A wire network of four cells at flux 3/8 per square

· 1 1 2 ·
3 3 3 4 ·
3 3 3 3 3
· 3 3 3 ·

Equal digits mark the unit squares of one cell, and thin wires follow the cells' outlines. With f = 3/8 flux quanta per square, bound the lowest eigenvalue λ of (−i d/ds − a)², where a is the vector potential along a wire and junctions are Kirchhoff. In a superconductor, λ sets the Little–Parks shift of Tc.

Bounds are rounded outwards (lower ones down, upper ones up). Percentages come from the printed bounds.

From the picture's lower left corner, the junctions are at A(3, 4), B(1, 3), C(3, 3), D(4, 3), E(4, 2). A ring of length P whose flux is δ from an integer costs at least (2πδ/P)². Share out each wire's kinetic energy among rings:

cells enclosed | wires | P | flux | level | share | share×level ≥
1 | AB AC BC | 6 | 3/4 | π²/144 | 2/5 | 0.0274
2 | AC AD CD | 4 | 3/8 | 9π²/256 | 1/10 | 0.0346
4 | CD CE DE | 4 | 3/8 | 9π²/256 | 1/10 | 0.0346
3, 4 | BC BE CD DE | 16 | 9/2 | π²/256 | 3/5 | 0.0231
1, 2, 3 | AB AD BE CD CE | 20 | 21/4 | π²/1600 | 1/10 | 0.0006
1, 2, 3, 4 | AB AD BE DE | 18 | 45/8 | π²/576 | 3/10 | 0.0051

No wire's shares may exceed 1 in all, and each wire collects share×level from every ring through it. The phase θ is for later.

wire | cells beside it | ℓ | θ = 2πf∫x dy | share used | cost per probability
AB | 1 | 3 | −3π/4 | 4/5 | 0.0274 + 0.0006 + 0.0051 = 0.0331
AC | 1, 2 | 1 | −9π/4 | 1/2 | 0.0274 + 0.0346 = 0.0620
AD | 2 | 2 | −3π | 1/2 | 0.0346 + 0.0006 + 0.0051 = 0.0403
BC | 1, 3 | 2 | 0 | 1 | 0.0274 + 0.0231 = 0.0505
BE | 3 | 12 | 6π | 1 | 0.0231 + 0.0006 + 0.0051 = 0.0288
CD | 2, 4 | 1 | 0 | 9/10 | 0.0346 + 0.0346 + 0.0231 + 0.0006 = 0.0929
CE | 3, 4 | 2 | −9π/4 | 1/5 | 0.0346 + 0.0006 = 0.0352
DE | 4 | 1 | −3π | 1 | 0.0346 + 0.0231 + 0.0051 = 0.0628

The cheapest wire bounds the whole, so λ ≥ 0.0288, set by BE. From above, London's trial state has constant modulus. If its phase winds (1, 0, 4, 0) times around the cells, its loop currents 2πj obey Kirchhoff's equations, with lengths as resistances and winding − flux as the source:

6j₁ − j₂ − 2j₃ = 1 − 3/4
−j₁ + 4j₂ − j₄ = −3/8
−2j₁ + 16j₃ − 2j₄ = 4 − 33/8
−j₂ − 2j₃ + 4j₄ = −3/8

Thus j ≈ (0.0132, −0.1246, −0.0232, −0.1365), and Σj×(right side) ≈ 0.1041. Times 4π², over the total length 24, this gives λ ≤ 0.1713. The windings (1, 0, 4, 1) give the next-lowest value, 0.1984.

Solving on each wire gives an exact count. The levels below k² number Σ⌊kℓ/π⌋ plus the negative pivots of the Hermitian matrix with diagonal Σ cot kℓ and off-diagonals −Σexp(iθ)/sin kℓ.

Here every kℓ is below π, so only the pivots count.

k | pivots, A to E | count
0.2115 | 8.24, 1.78, 7.14, 7.98, 0.026 | 0
0.2116 | 8.23, 1.78, 7.13, 7.97, −0.0084 | 1

The count gives 0.044732 ≤ λ ≤ 0.044775. The rings reach 64% of that upper bound, and London's exceeds it by 283%.

The three methods at this and other fields:

flux f | rings' bound, best shares | λ | London's bound | windings
1/20 | 0.0133 | 0.0224 to 0.0225 | 0.0229 | (0, 0, 1, 0)
1/10 | 0.0181 | 0.0287 to 0.0288 | 0.0341 | (0, 0, 1, 0)
1/5 | 0.0240 | 0.0449 to 0.0450 | 0.128 | (1, 0, 2, 0)
3/10 | 0.0283 | 0.0476 to 0.0477 | 0.143 | (1, 0, 3, 0)
3/8 | 0.0299 | 0.044732 to 0.044775 | 0.172 | (1, 0, 4, 0)
2/5 | 0.0232 | 0.0448 to 0.0449 | 0.182 | (1, 0, 4, 1)
1/2 | 0.0369 | 0.0457 to 0.0458 | 0.181 | (1, 0, 5, 1)